A trapped atom with Weyl spin–orbit coupling

A spin-½ particle in three continuum dimensions has H = ½p² + ½r² + 1.5σ·p, with Pauli matrices σ and ħ = m = 1. Enclose E, the lowest level of total angular momentum J = 1/2.

Bounds, including intermediate ones, are rounded outwards (lower ones down, upper ones up). Relative gaps and percentages come from the printed numbers.

The oscillator states (n, ℓ) in this sector have ℓ = 0 or 1, and energy 2n + ℓ + 3/2. The term in σ·p joins (n, 0) to (n, 1), with the squared element 2.25(n + 3/2), and (n, 1) to (n + 1, 0), with 2.25(n + 1). The sector is a chain with energies aᵢ and bonds bᵢ from i to i + 1:
i | n, ℓ | aᵢ | bᵢ²
0 | 0, 0 | 1.5 | 3.375
1 | 0, 1 | 2.5 | 2.25
2 | 1, 0 | 3.5 | 5.625
3 | 1, 1 | 4.5 | 4.5
4 | 2, 0 | 5.5 | 7.875
5 | 2, 1 | 6.5 | 6.75
6 | 3, 0 | 7.5 | 81/8
7 | 3, 1 | 8.5 | 9
8 | 4, 0 | 9.5 | 99/8
9 | 4, 1 | 10.5 | 11.25
10 | 5, 0 | 11.5 | 14.625
11 | 5, 1 | 12.5 | 13.5

Since H = ½(p + 1.5σ)² + ½r² − 3.375, the diamagnetic inequality gives H ≥ 1.5 − 3.375 = −1.875.

Cutting the chain gives upper bounds. For lower bounds, Cauchy–Schwarz trades each bond b of the tail for shifts −w and −b²/w of its two sites. If the tail then stays above ε, there are at most as many levels below ε as negative pivots dᵢ = aᵢ − ε − bᵢ²/dᵢ₊₁.

Keep 5 sites, with w alternating between 1.5 and 1.2 from b₄ on. Site 5 becomes 6.5 − 1.2 − 7.875/1.5 ≥ 0.050, and site 6 becomes 7.5 − 1.5 − 6.75/1.2 ≥ 0.375. Every two sites these rise by 0.50 and 0.13. At ε = −0.320:
  d₄ = 5.82 − 1.5 ≈ 4.32
  d₃ = 4.82 − 4.5/4.32 ≈ 3.77833
  d₂ = 3.82 − 5.625/3.77833 ≈ 2.33125
  d₁ = 2.82 − 2.25/2.33125 ≈ 1.85485
  d₀ = 1.82 − 3.375/1.85485 ≈ 0.00045
With no negative pivots, E ≥ −0.320. The plain cut at ε = −0.304 has
  d₄ = 5.804
  d₃ = 4.804 − 4.5/5.804 ≈ 4.0287
  d₂ = 3.804 − 5.625/4.0287 ≈ 2.4078
  d₁ = 2.804 − 2.25/2.4078 ≈ 1.8695
  d₀ = 1.804 − 3.375/1.8695 ≈ −0.0013
With one negative pivot, E ≤ −0.304.

Keep 10 sites, with w alternating between 1.2 and 1.3 from b₉ on. Site 10 becomes 11.5 − 1.3 − 11.25/1.2 ≥ 0.8250000, and site 11 becomes 12.5 − 1.2 − 14.625/1.3 ≥ 0.0500000. Every two sites these rise by 0.13 and 0.27. At ε = −0.3178515:
  d₉ = 10.8178515 − 1.2 ≈ 9.6178515
  d₈ = 9.8178515 − (99/8)/9.6178515 ≈ 8.53118160288
  d₇ = 8.8178515 − 9/8.53118160288 ≈ 7.76289798723
  d₆ = 7.8178515 − (81/8)/7.76289798723 ≈ 6.51357054505
  d₅ = 6.8178515 − 6.75/6.51357054505 ≈ 5.78155351976
  d₄ = 5.8178515 − 7.875/5.78155351976 ≈ 4.45576084857
  d₃ = 4.8178515 − 4.5/4.45576084857 ≈ 3.80792297086
  d₂ = 3.8178515 − 5.625/3.80792297086 ≈ 2.3406682578
  d₁ = 2.8178515 − 2.25/2.3406682578 ≈ 1.856587556
  d₀ = 1.8178515 − 3.375/1.856587556 ≈ 0.00000026
With no negative pivots, E ≥ −0.3178515. The plain cut at ε = −0.3178499 has
  d₉ = 10.8178499
  d₈ = 9.8178499 − (99/8)/10.81785 ≈ 8.673907
  d₇ = 8.8178499 − 9/8.673907 ≈ 7.7802552
  d₆ = 7.8178499 − (81/8)/7.7802552 ≈ 6.5164787
  d₅ = 6.8178499 − 6.75/6.5164787 ≈ 5.7820144
  d₄ = 5.8178499 − 7.875/5.7820144 ≈ 4.45586782
  d₃ = 4.8178499 − 4.5/4.45586782 ≈ 3.807945616
  d₂ = 3.8178499 − 5.625/3.807945616 ≈ 2.340675442
  d₁ = 2.8178499 − 2.25/2.340675442 ≈ 1.856588907
  d₀ = 1.8178499 − 3.375/1.856588907 ≈ −0.000000022
With one negative pivot, E ≤ −0.3178499.

In exact arithmetic, with gaps relative to the oscillator energy 1:
sites | first w | lower | upper | relative gap | seconds
1 | 2 | −0.6 | 1.6 | 2.2 | 0.03
2 | 1.2 | −0.44 | 0.10 | 0.54 | 0.04
3 | 1.6 | −0.34 | −0.15 | 0.19 | 0.03
4 | 1.2 | −0.331 | −0.272 | 0.059 | 0.03
5 | 1.5 | −0.320 | −0.304 | 0.016 | 0.03
6 | 1.2 | −0.3185 | −0.3151 | 0.0034 | 0.03
8 | 1.2 | −0.317865 | −0.317773 | 9.2e-5 | 0.03
10 | 1.2 | −0.3178515 | −0.3178499 | 1.6e-6 | 0.03
12 | 1.2 | −0.317851213 | −0.317851196 | 1.7e-8 | 0.04

The eigenstate's weights on sites 0 to 9 are about 0.3872, 0.3791, 0.1557, 0.0604, 0.0137, 0.0032, 5.1e-4, 8.6e-5, 1.1e-5 and 1.4e-6 (uncertified). Second-order perturbation theory from site 0 gives 1.5 − 3.375/1 ≈ −1.875, which is below the best lower bound by 156% of 1.

The lowest level at four values of J:
J | without σ·p | lower | upper
1/2 | 1.5 | −0.31786 | −0.31785
3/2 | 2.5 | 0.18053 | 0.18054
5/2 | 3.5 | 0.76552 | 0.76553
7/2 | 4.5 | 1.40324 | 1.40325
Of these, J = 1/2 is the lowest.